Is there a gap in a qutrit chain with the moves 011 ↔ 021 and 202 ↔ 210?

Each site of an infinite chain has the states |0⟩, |1⟩, |2⟩, and H = Σhᵢ, where hᵢ acts on 3 consecutive sites as P₁ + P₂ + (1/2)P₃, with orthogonal projectors on
P₁: 2|011⟩ − |021⟩
P₂: |202⟩ + 2|210⟩
P₃: the span of |020⟩, |201⟩
Bound Δ, the infimum of the positive spectrum over all finite defects and domain walls between zero-energy states.

All bounds are rounded outwards (lower ones down, upper ones up). The percentage width comes from the printed bounds.

The moves conserve the count N(1) + N(2). Up to period 3, the repeating patterns on which no term acts are 0, 1, 2, 01, 12, 001, 112 and 122.

Upper bounds. H maps a finite defect in such patterns only to other shapes and positions of it, and any positive level among these is at least Δ. A search of thousands of defects for low levels gave these examples:
- …222 022 000… and …222 102 000… form a closed class, which stays in place. On it 10H = [[2,4], [4,13]]. Here the lowest level is (15 − √185)/20 ≤ 0.06993.
- …222 011 222…, …222 021 222… and …222 101 222… form a closed class, which stays in place. On it 10H = [[13,−4,0], [−4,4,4], [0,4,8]]. Here the lowest level is at most 0.05624, a root of 50x³ − 125x² + 78x − 4.
- …222 0 111…, …222 02 111…, …222 10 111…, …222 102 111… and …222 022 111… form a closed class, which stays in place. On it 10H = [[13,−4,0,0,0], [−4,4,4,0,0], [0,4,16,−4,0], [0,0,−4,10,4], [0,0,0,4,2]]. Here the lowest level is at most 0.00764633.

On 4 sites, h₁+h₂ splits the strings on which it acts into connected classes:
0011 0021 (and 6 more with this spectrum): [[4,−2], [−2,1]]/5, eigenvalues 0, 1
0020 (and 6 more with this spectrum): 1/2
0110 0202 0210: [[8,0,−4], [0,7,4], [−4,4,10]]/10, characteristic polynomial 50x³ − 125x² + 87x − 16, eigenvalues 0.292, 0.752, 1.46
0201: 1
2011 2021 2101: [[13,−4,0], [−4,4,4], [0,4,8]]/10, characteristic polynomial 50x³ − 125x² + 78x − 4, eigenvalues 0.0562, 0.957, 1.49
2020 2100: [[7,4], [4,8]]/10, characteristic polynomial 10x² − 15x + 4, eigenvalues (15 − √65)/20, (15 + √65)/20

On 5 sites, h₁+h₂+h₃ has these lowest classes:
00110 00202 00210 (and 2 more with this spectrum): [[8,0,−4], [0,7,4], [−4,4,10]]/10, characteristic polynomial 50x³ − 125x² + 87x − 16, eigenvalues 0.292, 0.752, 1.46
01101 02011 02021 02101: [[8,0,0,−4], [0,18,−4,0], [0,−4,9,4], [−4,0,4,10]]/10, characteristic polynomial 250x⁴ − 1125x³ + 1700x² − 985x + 176, eigenvalues 0.323, 0.773, 1.42, 1.98
12011 12021 12101 (and 2 more with this spectrum): [[13,−4,0], [−4,4,4], [0,4,8]]/10, characteristic polynomial 50x³ − 125x² + 78x − 4, eigenvalues 0.0562, 0.957, 1.49
20110 20202 20210 21002 21010: [[13,0,−4,0,0], [0,9,4,4,0], [−4,4,12,0,4], [0,4,0,8,0], [0,0,4,0,8]]/10, characteristic polynomial 2500x⁵ − 12500x⁴ + 23125x³ − 19510x² + 7324x − 944, eigenvalues 0.266, 0.587, 1.03, 1.27, …
20111 20211 20221 21011 21021: [[13,−4,0,0,0], [−4,4,0,4,0], [0,0,2,0,4], [0,4,0,16,−4], [0,0,4,−4,10]]/10, characteristic polynomial 1250x⁵ − 5625x⁴ + 8450x³ − 4625x² + 558x − 4, eigenvalues 0.00765, 0.154, 0.990, 1.43, …
20220 21020: [[2,4], [4,13]]/10, characteristic polynomial 10x² − 15x + 1, eigenvalues (15 − √185)/20, (15 + √185)/20

Lower bounds. Let εₘ be the least nonzero level of m consecutive terms with open ends. Terms more than 2 apart commute, so their products are ≥ 0, and ‖h‖ ≤ 1. Squaring the block and adding its translates, as Knabe did, then gives Δ ≥ (mεₘ − 2²)/(m − 2), which no length below makes positive. More flexibly, a semidefinite program makes Σᵢⱼhᵢhⱼ/(m − |i − j|) − γΣhᵢ/m + Y⊗1 − 1⊗Y ≥ 0 on the block, where Y acts on the excited states of m − 1 terms, within each class of strings that they connect. Over all translates Y cancels and only distant products are missing, so H² ≥ γH and Δ ≥ γ.
m | largest matrix | εₘ ≥ | in the class of | unknowns in Y | γ | seconds
3 | 5 | 0.00764 | 20111 | 30 | fails (≈ −0.41) | 0.05
4 | 7 | 0.00764 | 120111 | 151 | 0.00764630 | 0.6
5 | 12 | 0.00764 | 0120111 | – | not run | 0.1
6 | 17 | 0.00764 | 00120111 | – | not run | 0.3

What mattered at m = 4. Each version of that inequality is limited by a worst block state (uncertified), whose products at distance 0, 1, … add up to about the best γ, in units of its energy.
version | % of its energy in the leading parts of h | products by distance | γ
Y = 0 | P₁: 50, P₂: 49, P₃: 1 | 0.996, −0.064, −1.744, ≈0 | none
no products beyond distance 2 | P₃: 63, P₂: 30, P₁: 7 | 0.685, −0.249, −0.447 | none
full | P₁: 40, P₃: 38, P₂: 22 | 0.8095, −0.4582, −0.3436, ≈0 | 0.00764630

So 0.00764630 ≤ Δ ≤ 0.00764633, a width of under 0.001% of the upper bound.